A lower bound worked in full for HNNS with N2–S at 3.2 Å, (3e, 3o)

The model geometry is planar Cs, with these bond lengths in Å: N1–N2 1.22; N2–S 1.58; N1–H 1.03. Angles: S–N2–N1 140°, H–N1–N2 109°. Dihedral: H–N1–N2–S 180°. From there N2–S is set to 3.2 Å, the pieces moving rigidly. H is the Coulomb Hamiltonian of 3 electrons in the 3 natural orbitals of a ²A′ CASSCF/cc-pVDZ solution, with 14 inner orbitals (11 a′, 3 a″) kept full.

Orbitals (Cs labels; main atomic weights):
1 (a′): σ(N2–S); S 3p 51%, N2 2p 41%
2 (a′): S 3p
3 (a′): σ*(N2–S); S 3p 49%, N2 2p 43%

With E_pq = Σ_σ a†_pσ a_qσ, and leaving out the constant energy of the nuclei and inner orbitals, H = Σ h_pq E_pq + ½ Σ (pq|rs)(E_pq E_rs − δ_qr E_ps). The integrals below, rounded to whole millihartrees (mEh), define this finite model, whose lower bounds say nothing about the continuum. Those not related to them by permutation symmetry are zero.
h₁₁ = −914, h₂₂ = −1023, h₃₃ = −883, h₁₂ = 1, h₁₃ = 133, h₂₃ = −1
(11|11) = 352, (22|22) = 483, (33|33) = 364, (11|22) = 293, (11|33) = 357, (22|33) = 293
(12|12) = 13, (13|13) = 190, (23|23) = 14
(11|12) = −1, (11|13) = 28, (11|23) = 1, (12|13) = −1, (12|23) = −13, (12|33) = −1, (13|22) = −137, (13|23) = 1, (13|33) = 34, (23|33) = 1

Enclose its lowest doublet energy E by a trial state and a certificate short enough to check.

Energy bounds are rounded outwards (lower ones down, upper ones up), and floors on eigenvalues and the certificate's constant are rounded down. Gaps come from the printed energies.

The determinant Φ with occupations |210⟩ has E₀ = 2h₁₁ + h₂₂ + (11|11) + 2(11|22) − (12|12) = −1926. These orthogonal functions have its spin:
E₃₁²Φ/2, with coupling to Φ (13|13) = 190, lies −2h₁₁ + 2h₃₃ − (11|11) + (33|33) − 2(11|22) + 2(22|33) + (12|12) − (23|23) = 73 above it
E₂₁E₃₂Φ, with squared norm 2 and coupling to Φ −h₁₃ − (11|13) + 2(12|23) − (13|22) = −50
On Φ and these, H − E₀ has the lower triangle [0; 190, 73; −50, −17, −80]. The coefficients 1, −0.8, 0.15 give E ≤ −1926 − 270/1.685 ≤ −2086.23. Full CI, which is numerically exact, gives E ≤ −2095.066, so the correlation energy E₀ − E is 169.066 mEh.

On 3 electrons, H is a sum over pairs of K = (h + h′)/2 + v, where h and h′ act on the pair's two electrons and v is their repulsion. A doublet has on average 1.5 singlet and 1.5 triplet pairs. Each costs at least K's lowest eigenvalue for its spin (the D condition). The normalized pair 11 has 2×(−914)/2 + 352 = −562.0, and 12 has (−914 − 1023)/2 + 293 ± 13. Here are K's blocks, as rounded lower triangles, each with a floor on its eigenvalues that was proved by exact elimination.
Singlet 11, 12, 13, 22, 23, 33: [−562.0; −0.7, −662.5; 133.6, −0.5, −351.5; 13.0, 0.7, −18.4, −540.0; −1.4, −83.5, 0.5, −0.7, −646.0; 190.0, 1.4, 142.1, 14.0, 0.7, −519.0] ≥ −738.8
Triplet 12, 13, 23: [−688.5; 1.5, −731.5; 57.5, −1.5, −674.0] ≥ −739.8
So E ≥ −1.5×738.8 − 1.5×739.8 = −2217.9, a gap of 73% of the correlation energy.

Holes give the Q condition. The full shell has the Fock elements F₁₁ = −914 + 352 + 2×293 − 13 + 2×357 − 190 = 535, F₂₂ = −1023 + 483 + 2×293 − 13 + 2×293 − 14 = 605, F₃₃ = −883 + 364 + 2×357 − 190 + 2×293 − 14 = 577, F₁₂ = −3, F₁₃ = −66 and F₂₃ = 3, and the energy tr(h + F) = −1103. Its 3 holes have −F for h and the same repulsion, and form 1.5 singlet and 1.5 triplet pairs.
Singlet 11, 12, 13, 22, 23, 33: [−183.0; 0.7, −264.0; 86.3, −1.5, −9.0; 13.0, 2.1, −18.4, −122.0; −1.4, −117.0, 1.5, −2.1, −284.0; 190.0, 1.4, 94.8, 14.0, −0.7, −213.0] ≥ −391.7
Triplet 12, 13, 23: [−290.0; 0.5, −389.0; 91.0, −0.5, −312.0] ≥ −392.8
So E ≥ −1103 − 1.5×391.7 − 1.5×392.8 ≥ −2279.8, a gap of 109%.

Subtracting squares first does better. Let γ_pq = ⟨E_pq⟩ and Γ_pq,rs = Σ_στ ⟨a†_pσ a†_qτ a_sτ a_rσ⟩ = Γ_qp,sr = Γ_rs,pq in a real state, so that ⟨H⟩ = Σ h_pq γ_pq + ½ Σ (pr|qs) Γ_pq,rs. ‖B‖² is ⟨B†B⟩ summed over any spin components, and P†_pq = a†_p↑a†_q↓ + a†_q↑a†_p↓ (one term if p = q).
s₁ = ‖P†₁₁ + 0.83P†₃₃ + 0.77P†₁₃‖² = 2.8747 − 1.5929γ₁₁ − 1.2818γ₃₃ − 2.8182γ₁₃ + 0.5Γ₁₁,₁₁ + 0.5929Γ₁₃,₁₃ + 0.5929Γ₁₃,₃₁ + 0.34445Γ₃₃,₃₃ + 1.54Γ₁₁,₁₃ + 0.83Γ₁₁,₃₃ + 1.2782Γ₁₃,₃₃
s₂ = ‖P†₂₂ + 0.3P†₁₂ − 0.27P†₂₃‖² = 1.3258 − 0.09γ₁₁ − 1.1629γ₂₂ − 0.0729γ₃₃ − 0.6γ₁₂ + 0.162γ₁₃ + 0.54γ₂₃ + 0.09Γ₁₂,₁₂ + 0.09Γ₁₂,₂₁ + 0.5Γ₂₂,₂₂ + 0.0729Γ₂₃,₂₃ + 0.0729Γ₂₃,₃₂ + 0.6Γ₁₂,₂₂ − 0.162Γ₁₂,₂₃ − 0.162Γ₁₂,₃₂ − 0.54Γ₂₂,₂₃
s₃ = ‖P†₁₂ − 0.82P†₂₃ − 0.51P†₂₂‖² = 3.6049 − γ₁₁ − 1.9325γ₂₂ − 0.6724γ₃₃ + 1.02γ₁₂ + 1.64γ₁₃ − 0.8364γ₂₃ + Γ₁₂,₁₂ + Γ₁₂,₂₁ + 0.13005Γ₂₂,₂₂ + 0.6724Γ₂₃,₂₃ + 0.6724Γ₂₃,₃₂ − 1.02Γ₁₂,₂₂ − 1.64Γ₁₂,₂₃ − 1.64Γ₁₂,₃₂ + 0.8364Γ₂₂,₂₃
s₄ = ‖P†₁₃ − 0.45P†₁₁ − 0.38P†₃₃‖² = 2.3469 − 1.2025γ₁₁ − 1.1444γ₃₃ + 1.66γ₁₃ + 0.10125Γ₁₁,₁₁ + Γ₁₃,₁₃ + Γ₁₃,₃₁ + 0.0722Γ₃₃,₃₃ − 0.9Γ₁₁,₁₃ + 0.171Γ₁₁,₃₃ − 0.76Γ₁₃,₃₃

In ⟨H⟩ − 87.2s₁ − 17.4s₂ − 4.3s₃ − 3.5s₄, these coefficients change:
constant: −2.8747×87.2 − 1.3258×17.4 − 3.6049×4.3 − 2.3469×3.5 ≥ −297.46
γ₁₁: −914 + 1.5929×87.2 + 0.09×17.4 + 4.3 + 1.2025×3.5 ≈ −765.02
γ₂₂: −1023 + 1.1629×17.4 + 1.9325×4.3 ≈ −994.46
γ₃₃: −883 + 1.2818×87.2 + 0.0729×17.4 + 0.6724×4.3 + 1.1444×3.5 ≈ −763.06
γ₁₂: 2 + 0.6×17.4 − 1.02×4.3 ≈ 8.05
γ₁₃: 266 + 2.8182×87.2 − 0.162×17.4 − 1.64×4.3 − 1.66×3.5 ≈ 496.07
γ₂₃: −2 − 0.54×17.4 + 0.8364×4.3 ≈ −7.8
Γ₁₁,₁₁: 176 − 0.5×87.2 − 0.10125×3.5 ≈ 132.05
Γ₁₂,₁₂: 293 − 0.09×17.4 − 4.3 ≈ 287.13
Γ₁₂,₂₁: 13 − 0.09×17.4 − 4.3 ≈ 7.13
Γ₁₃,₁₃: 357 − 0.5929×87.2 − 3.5 ≈ 301.8
Γ₁₃,₃₁: 190 − 0.5929×87.2 − 3.5 ≈ 134.8
Γ₂₂,₂₂: 241.5 − 0.5×17.4 − 0.13005×4.3 ≈ 232.24
Γ₂₃,₂₃: 293 − 0.0729×17.4 − 0.6724×4.3 ≈ 288.84
Γ₂₃,₃₂: 14 − 0.0729×17.4 − 0.6724×4.3 ≈ 9.84
Γ₃₃,₃₃: 182 − 0.34445×87.2 − 0.0722×3.5 ≈ 151.71
Γ₁₁,₁₃: 56 − 1.54×87.2 + 0.9×3.5 ≈ −75.14
Γ₁₁,₃₃: 190 − 0.83×87.2 − 0.171×3.5 ≈ 117.03
Γ₁₂,₂₂: −0.6×17.4 + 1.02×4.3 ≈ −6.05
Γ₁₂,₂₃: −26 + 0.162×17.4 + 1.64×4.3 ≈ −16.13
Γ₁₂,₃₂: −274 + 0.162×17.4 + 1.64×4.3 ≈ −264.13
Γ₁₃,₃₃: 68 − 1.2782×87.2 + 0.76×3.5 ≈ −40.8
Γ₂₂,₂₃: 0.54×17.4 − 0.8364×4.3 ≈ 5.8
Sharing each, unrounded, among its equal moments gives new integrals, and a new K.
Singlet 11, 12, 13, 22, 23, 33: [−500.93; 1.43, −585.47; 122.26, −1.95, −327.44; 13.00, −1.43, −18.38, −529.97; −1.41, −16.11, 2.01, 1.34, −580.08; 117.03, 1.41, 146.54, 14.00, −1.34, −459.64] ≥ −599.15
Triplet 12, 13, 23: [−599.74; 0.05, −597.04; −0.02, 0.01, −599.76] ≥ −599.78
So E ≥ −297.46 − 1.5×599.15 − 1.5×599.78 ≥ −2095.86, a gap of 0.47%, and with the short trial state −2095.86 ≤ E ≤ −2086.23.

What each square buys, with the weights optimized afresh each time:
square | E ≥ with those up to it | E ≥ with all but it
s₁ | −2103.6 | −2211.4
s₂ | −2096.9 | −2103.6
s₃ | −2096.7 | −2096.9
s₄ | −2095.8 | −2096.7

A semidefinite program over all squares of aa, a†a† and a†a (DQG) certifies −2095.749 (a gap of 0.40%, in 0.03 s). Adding T1 and T2′, the sums of two squares of cubic operators whose three-electron terms cancel, gives −2095.067 (exact but for rounding).